Temple's bound for an excited level of H₆⁵⁺ as a piece of the triangular lattice

Nuclei 1–6, each of charge 1, are fixed in the xy plane at (0,1), (1,0), (1,2), (2,1), (3,2) and (5,2), with x in units of 1.5 and y in units of 1.5√3. An electron in ℝ³, at distances r₁, …, r₆ from them, has H = −½Δ − 1/r₁ − … − 1/r₆ in atomic units. We enclose the lowest level E that transforms like z under Cs, about the centroid, from a trial function's mean ⟨H⟩ and variance σ².

Bounds are rounded outwards (lower ones down, upper ones up), and gaps come from the printed numbers. Each basis's ⟨H⟩ and Eckart's numerator are rounded up, and ρ and Eckart's denominator down.

The point group is Cs, and no two sites are equivalent. The distances, which the sums use unrounded, are
site | to 1 | to 2 | to 3 | to 4 | to 5 | to 6 | others' charge/distance, summed
1 | 0 | 3 | 3 | 3 | 5.20 | 7.94 | 1.32
2 | 3 | 0 | 5.20 | 3 | 6 | 7.94 | 1.15
3 | 3 | 5.20 | 0 | 3 | 3 | 6 | 1.36
4 | 3 | 3 | 3 | 0 | 3 | 5.20 | 1.53
5 | 5.20 | 6 | 3 | 3 | 0 | 3 | 1.36
6 | 7.94 | 7.94 | 6 | 5.20 | 3 | 0 | 0.944

All trial functions below have E's symmetry. If ρ is at most the next level of that symmetry, then ⟨(H−E)(H−ρ)⟩ ≥ 0, so E ≥ ⟨H⟩ − σ²/(ρ − ⟨H⟩) once ⟨H⟩ < ρ. Birman–Schwinger with N Sturmian shells on each of the 6 sites and a bounded tail certifies these floors under the first three such levels:
N | lowest | second | third | time
2 | −2.39 | −2.36 | −2.35 | 50 ms
4 | −1.50 | −1.34 | −1.26 | 50 ms
6 | −1.42 | −1.21 | −1.12 | 0.1 s
8 | −1.41 | −1.18 | −1.10 | 0.4 s
11 | −1.399 | −1.175 | −1.094 | 3.7 s
So take ρ = −1.18.

Now give each site Gaussians with exponents 0.01×2.5ʲ, j = 0–16 for p, 0–7 for d and 2–5 for f, and keep their combinations of that symmetry; the interval integrals take 16 s. Temple uses the Ritz vector, and Lehmann's bound is Temple's maximized over the basis, which grows in j or in angular momentum, whichever gives the smaller σ². The split is the percentage of σ² within 0.12 of a site, from 0.12 to 1.2, and beyond 1.2 (uncertified).
basis | size | ⟨H⟩ | σ² ≤ | split | Temple | Lehmann | its gap/(−E)
p, j≤4 | 30 | −1.378 | 0.0231 | 1/31/68 | −1.50 | −1.49 | 8.0%
pd, j≤4 | 90 | −1.3961 | 0.00831 | 1/72/27 | −1.435 | −1.433 | 2.6%
pd, j≤6 | 126 | −1.39725 | 0.00222 | 5/30/65 | −1.4075 | −1.4069 | 0.69%
pdf, j≤6 | 198 | −1.39783 | 0.000772 | 14/73/13 | −1.4014 | −1.4014 | 0.26%
pdf, j≤8 | 222 | −1.397851 | 0.000154 | 22/20/58 | −1.39856 | −1.39850 | 0.046%
pdf, j≤11 | 240 | −1.397851 | 0.000117 | 3/20/77 | −1.39839 | −1.39828 | 0.031%
pdf, j≤16 | 270 | −1.397851 | 0.000119 | 4/20/76 | −1.39840 | −1.39827 | 0.030%
In the last row Temple's bound is 0.000119/0.218 ≈ 0.00055 under ⟨H⟩, and beats the Sturmian floor −1.399.

Raising the top exponent from 2.4 to 15 divides σ² by 5.0 and lifts Temple's bound by 0.0028, while the unrounded ⟨H⟩ moves by 1×10⁻⁵.

Leaving out some of the 270 functions moves the two unrounded bounds as follows:
left out | ⟨H⟩ rises by | Lehmann falls by
j>8 | 1.2×10⁻⁷ | 0.00022
exponents up to 0.025 | 1.2×10⁻⁶ | 9.9×10⁻⁶
d | 0.0085 | 0.029
f | 0.00059 | 0.0058
those on {1} | 0.0021 | 0.0032
those on {2} | 0.00037 | 0.0012
those on {3} | 0.0029 | 0.013
those on {4} | 0.011 | 0.043
those on {5} | 0.0017 | 0.0024
those on {6} | 1.8×10⁻⁵ | 0.00015

The second level's floor from N = 2, −2.36, is under E itself and can't serve as ρ. With ρ = −1.34 from N = 4, Temple's last gap would be 0.0021 in place of 0.00055. Lehmann's method with two levels under ρ = −1.1 gives E ≥ −1.39816. Its floor for the second level of this symmetry, with the second Ritz value, puts that level in [−1.1745, −1.1733], which is [0.2233, 0.2249] above E. By Eckart's inequality, at most (⟨H⟩ − E)/(ρ − E) ≤ 0.00031/0.218 ≤ 0.0015 of the last Ritz vector's squared norm lies outside the true state. Altogether −1.39816 ≤ E ≤ −1.397851.